Free energy of the spin-½ XXZ model on the Cairo pentagonal lattice at T = 6

The infinite Cairo pentagonal lattice has sites A to F in each cell (x,y). The bonds are A–B, A–C, A–E(0,−1), B–C(1,0), B–D, B–F(0,−1), C–E, D–E, D–F, E–F(−1,0) and their translates, where a bare letter means cell 0. Each site has Pauli matrices X, Y, Z, and H is the sum of XᵢXⱼ + YᵢYⱼ + 2 ZᵢZⱼ over bonds. Bound f = −T ln tr e^(−H/T) per site.

Bounds are rounded outwards (lower ones down, upper ones up). Gaps and their scale Δ come from the printed numbers, and Δ is rounded up.

Cover the lattice with copies of a tile of N sites. The product of their Gibbs states gives Nf ≤ −T ln tr e^(−H_tile/T) + ⟨cut bonds⟩ (Gibbs–Bogoliubov). For a lower bound, put bonds related by H's symmetries in one class, and divide each coupling in the tile by the share of its class that the tiles keep. H is then the mean of that tiling's symmetric images, and as f is concave in H, Nf is at least the scaled tile's free energy.

The tile 1 = F(−1,0), 2 = A, 3 = B, 4 = C, 5 = D, 6 = E has the trace e^(2.25) + 2e^(1.96) + e^(1.93) + e^(1.78) + 2e^(1.53) + … ≈ 107.8, and the cut bonds average zero, so f ≤ −4.6802. Scaling 2–3, 3–5, 1–6, 4–6, 5–6 by 8/5 and 2–4 by 2 makes the trace e^(3.84) + e^(3.23) + 2e^(3.19) + e^(3.03) + 2e^(2.60) + … ≈ 256.904, so f ≥ −5.5488.

These are the bounds from the most compact tiles found, with times that leave out that search.
N | bonds kept | f ≥ | f ≤ | time
6 | 6 of 10 | −5.5488 | −4.6802 | 0.02 s
12 | 14 of 20 | −5.3427 | −4.7602 | 3 s

Now order the sites by y, then x, then letter. Give each a shield, a few earlier sites, and let h be its bonds to earlier sites. By strong subadditivity, f is at least the mean over sites of ⟨h⟩ − T[S(site and shield) − S(shield)]. Each term alone is at least −T ln λmax(R), where R is e^(−h/T) traced over the site.
A has the earlier neighbour E(0,−1), and R = 2.190. Its shield then grows by F(0,−1), B(−1,0), F(−1,0), E(1,−1).
B has the earlier neighbours A, F(0,−1), and R has eigenvalues 2.000, 2.287, 2.640 (×2). Its shield then grows by F(−1,0), E(1,−1), F(1,−1).
C has the earlier neighbours A, B(−1,0), and R has eigenvalues 2.000, 2.287, 2.640 (×2). Its shield then grows by F(−1,0), B, E(−1,0).
D has the earlier neighbour B, and R = 2.190. Its shield then grows by F(−1,0), C, F(1,−1), E(1,−1).
E has the earlier neighbours D, C, F(−1,0), and R has eigenvalues 2.190 (×4), 2.636 (×2), 3.398 (×2). Its shield then grows by E(−1,0), B.
F has the earlier neighbour D, and R = 2.190. Its shield then grows by E, B, F(1,−1), E(1,−1).
So −ln(2.190 × 2.640 × 2.640 × 2.190 × 3.398 × 2.190) gives f ≥ −5.52. The Markov entropy decomposition instead minimizes that mean over density matrices that agree wherever their images under H's symmetries overlap, with shields grown to k sites. Its gap to the best tiling's f ≤ −4.7602 is given relative to Δ = 0.866, the most that the best lower bound lets f lie below −T ln 2.
k | unknown averages | f ≥ | gap/Δ | time
1 | 21 | −5.3404 | 67% | 0.4 s
2 | 23 | −5.0782 | 37% | 0.3 s
3 | 83 | −5.0402 | 32% | 0.5 s
4 | 359 | −5.0286 | 31% | 1 s
5 | 1504 | −5.0239 | 30% | 7 s

These are some uncertified averages in the density matrices that attain those bounds, with a dash where none of them holds the sites.
average | k = 1 | k = 2 | k = 5
⟨XX⟩ on A, B | −0.221 | −0.204 | −0.193
⟨ZZ⟩ on A, B | −0.482 | −0.357 | −0.313
⟨XX⟩ on A, C | −0.214 | −0.206 | −0.194
⟨ZZ⟩ on A, C | −0.462 | −0.339 | −0.313
⟨ZZ⟩ on A, F(0,−1) | 0.699 | 0.172 | 0.066
⟨ZZ⟩ on E(0,−1), F(0,−1) | 0.711 | 0.114 | 0.064
⟨ZZ⟩ on D, F(−1,0) | 0.697 | 0.238 | 0.092
⟨ZZ⟩ on B, F(−1,0) | – | −0.585 | −0.024

With translations as the only lattice symmetry, k = 3 gives −5.0716. For comparison, the high-temperature series −T ln 2 − 5T⁻¹ − (10/3)T⁻² + (29/2)T⁻³ is no bound. It is set beside the bounds on f here.
T | k = 3 ≥ | tiles ≤ | series
24 | −16.850 | −16.784 | −16.849
12 | −8.754 | −8.620 | −8.749
6 | −5.041 | −4.760 | −5.018
3 | −3.688 | −3.154 | −3.579
3/2 | −3.388 | −2.614 | −1.558